Exactly solvable pieces for the spin-3/2 Heisenberg model on the anisotropic kagome lattice, J = (1/3, 1)

Spins 3/2 sit on the infinite anisotropic kagome lattice. Its 2D cell has three sites (A, B1, B2), and B1(0,1) is B1 shifted by (0,1) cells. Each cell's six bonds form two symmetry classes:
class 1, J₁ = 1/3: A–B1, A–B1(0,1), A–B2, A–B2(−1,1) (making a connected net)
class 2, J₂ = 1: B1–B2, B1–B2(−1,0) (making chains)
H = Σ J Sᵢ·Sⱼ counts each bond once, with ħ = 1. Bound the ground-state energy per site, e.

Decimal bounds are rounded outwards (lower ones down, upper ones up). Gaps and percentages come from the printed numbers.

Let cₖ be the mean of ⟨S·S⟩ over class k. The classes have 4/3 and 2/3 bonds per site, so e = (4/9)c₁ + (2/3)c₂. An operator inequality on a small piece, averaged over its symmetry copies, constrains c₁ and c₂ in any state. Minimizing e under such constraints gives a lower bound. A piece's sites are numbered as listed, and a sum of spins shares its letter with its quantum number.

Single bonds allow −15/4 ≤ c₁, c₂ ≤ 9/4, so e ≥ −25/6, with the optimum c = (−15/4, −15/4).

Stars.
(a) On the three-arm star {B1, A, B2, B2(−1,0)}, K = S₂+S₃+S₄ and T = S₁+K give S₁·K = (1/2)T(T+1) − (1/2)K(K+1) − 15/8, with minimum −33/4 at (K, T) = (9/2, 3) (next −27/4 at (7/2, 2), then −21/4 at (5/2, 1)). Its bonds 1–2 (class 1) and 1–3, 1–4 (class 2) give c₁ + 2c₂ ≥ −33/4, which the last optimum's −45/4 violates.
(b) On the four-arm star {B1, A, B2, A(0,−1), B2(−1,0)}, K = S₂+S₃+S₄+S₅ and T = S₁+K give S₁·K = (1/2)T(T+1) − (1/2)K(K+1) − 15/8, with minimum −21/2 at (K, T) = (6, 9/2) (next −9 at (5, 7/2), then −15/2 at (4, 5/2)). Its bonds 1–2, 1–4 (class 1) and 1–3, 1–5 (class 2) give 2c₁ + 2c₂ ≥ −21/2, which the last optimum's −15 violates.
By (a) and (b), e = (2/9)(c₁ + 2c₂) + (1/9)(2c₁ + 2c₂) ≥ −11/6 − 7/6 = −3, now at c = (−9/4, −3).

Simplices.
(c) On the triangle {A, B1, B2}, T = S₁+S₂+S₃ gives S₁·S₂ + S₁·S₃ + S₂·S₃ = (1/2)T(T+1) − 45/8, with minimum −21/4 at T = 1/2 (next −15/4 at 3/2, then −5/4 at 5/2). Its bonds 1–2, 1–3 (class 1) and 2–3 (class 2) give 2c₁ + c₂ ≥ −21/4, which the last optimum's −15/2 violates.
The new optimum also rests on a piece of an earlier kind.
(d) On the two-arm star {B1, B2, B2(−1,0)}, K = S₂+S₃ and T = S₁+K give S₁·K = (1/2)T(T+1) − (1/2)K(K+1) − 15/8, with minimum −6 at (K, T) = (3, 3/2) (next −9/2 at (2, 1/2), then −7/2 at (3, 5/2)). Its two bonds of class 2 give 2c₂ ≥ −6, which the last optimum's −6 just meets.
By (d) and (c), e = (2/9)(2c₂) + (2/9)(2c₁ + c₂) ≥ −4/3 − 7/6 = −5/2, now at c = (−9/8, −3).

Pieces with weighted inner bonds.
(e) On the tailed triangle {B1, B2(−1,0), A, B2}, K = S₃+S₄, L = S₂+K and T = S₁+L give 2S₁·L + S₃·S₄ = T(T+1) − L(L+1) + (1/2)K(K+1) − 15/2, with minimum −57/4 at (K, L, T) = (2, 7/2, 2) and (3, 9/2, 3) (next −53/4 at (1, 5/2, 1)). Its bonds 1–3, 3–4 (class 1) and 1–2, 1–4 (class 2), counted with their weights, give 3c₁ + 4c₂ ≥ −57/4, which the last optimum's −123/8 violates.
By (d) and (e), e = (1/27)(2c₂) + (4/27)(3c₁ + 4c₂) ≥ −2/9 − 19/9 = −7/3, now at c = (−3/4, −3).

Trial states give upper bounds.
Point the spins in a plane, with A at 0°, B1 at 100°, B2 at 260° in every cell. Then c₁ = (9/4)cos 100° and c₂ = (9/4)cos 160°, so e ≤ −1.5831.
Put B2 down and A and B1 up in every cell. Then 2 of 4 and 2 of 2 bonds are antiparallel, so c = (0, −9/4) and e ≤ −3/2 = −1.5.
On each antiparallel bond of class 2, with i up and j down, now apply exp(−2iθ SˣᵢSʸⱼ), and write s = sin θ, u = cos θ. These gates commute, and a partner of spin S shortens a site's mean spin by u^(2S). Summing 2S over a site's partners gives m = 0 (A) and 6 (B1, B2). With g = uᵐ⁻¹, a gated bond's ⟨S·S⟩ is multiplied by gᵢgⱼ + s(gᵢ + gⱼ), and any other's by u^(2S) for each partner that its ends don't share:
  c₁ = 0
  c₂ = −(9/4)u¹⁰ − (9/2)su⁵
At s = 0.18, c ≈ (0, −2.6543) and e ≤ −1.7695.
Or isolate the two-arm star {B1(0,1), A, A(0,1)} and the two-arm star {B1, B2, B2(−1,0)}, repeated by (1,1) and (1,−1). Rotation-averaged ground states make all other bonds vanish. On {B1(0,1), A, A(0,1)}, K = S₂+S₃ and T = S₁+K give (1/3)S₁·K = (1/6)T(T+1) − (1/6)K(K+1) − 5/8, with minimum −2 at (K, T) = (3, 3/2). On {B1, B2, B2(−1,0)}, the levels are those of (d). So e ≤ (−2 − 6)/6 = −4/3 < −1.3333.

Each row keeps the pieces above it, except in the last column. Gaps run from the exact fractions above to the −1.7695 of the gated state, relative to its magnitude.
pieces added | inequalities kept for these pieces (the strongest for each left side) | e ≥ | gap | e ≥ from these and single bonds
single bonds | 4 | −4.1667 | 135% | −4.1667
stars | 5 | −3.0000 | 70% | −3.0000
simplices | 1 | −2.5000 | 41% | −2.8334
pieces with weighted inner bonds | 27 | −2.3334 | 32% | −2.3800
The last column also rests on:
  −4c₁ + 3c₂ ≥ −45/4, from weights 3 (2–3) and −2 (1–2, 1–3) on the triangle {A, B1, B2}
  for simplices, e = (4/9)c₂ + (2/9)(2c₁ + c₂) ≥ −5/3 − 7/6 = −17/6
  for pieces with weighted inner bonds, e = (2/225)(−4c₁ + 3c₂) + (4/25)(3c₁ + 4c₂) ≥ −1/10 − 57/25 = −119/50
Of the inequalities kept in all rows together, 27 aren't printed above, as no bound in the table needs them.

So −2.3334 ≤ e ≤ −1.7695. The gated state leaves slack 0.6914 in (d) and 3.6328 in (e). Multiplied by 1/27 and 4/27, that is 5% and 95% of the gap of 0.5639. With e ≤ −1.7695, single bonds and the lettered inequalities force −1.947 ≤ c₁ ≤ 0.519; −3.000 ≤ c₂ ≤ −1.356.

Varying J₁ alone also uses:
  8c₁ + 2c₂ ≥ −33/2, from weights 2 (1–2, 1–3, 1–4, 1–5) and 1 (2–3, 4–5) on the bow tie {A, B1, B2, B1(0,1), B2(−1,1)}
  16c₁ + 6c₂ ≥ −69/2, from weights 4 (1–2, 1–3, 1–4, 1–5) and 3 (2–3, 4–5) on the bow tie {A, B1, B2, B1(0,1), B2(−1,1)}
  14c₁ + 8c₂ ≥ −69/2, from weights 4 (1–2, 1–3, 1–4, 1–5) and 3 (2–3, 4–5) on the bow tie {B1, A, B2, A(0,−1), B2(−1,0)}
The bound is then a broken line:
J₁ | optimal c | e ≥
0 to 7/8 | (−3/4, −3) | −2 − J₁
7/8 to 4/3 | (−69/44, −69/44) | −23/22 − (23/11)J₁
4/3 to 2 | (−15/8, −3/4) | −1/2 − (5/2)J₁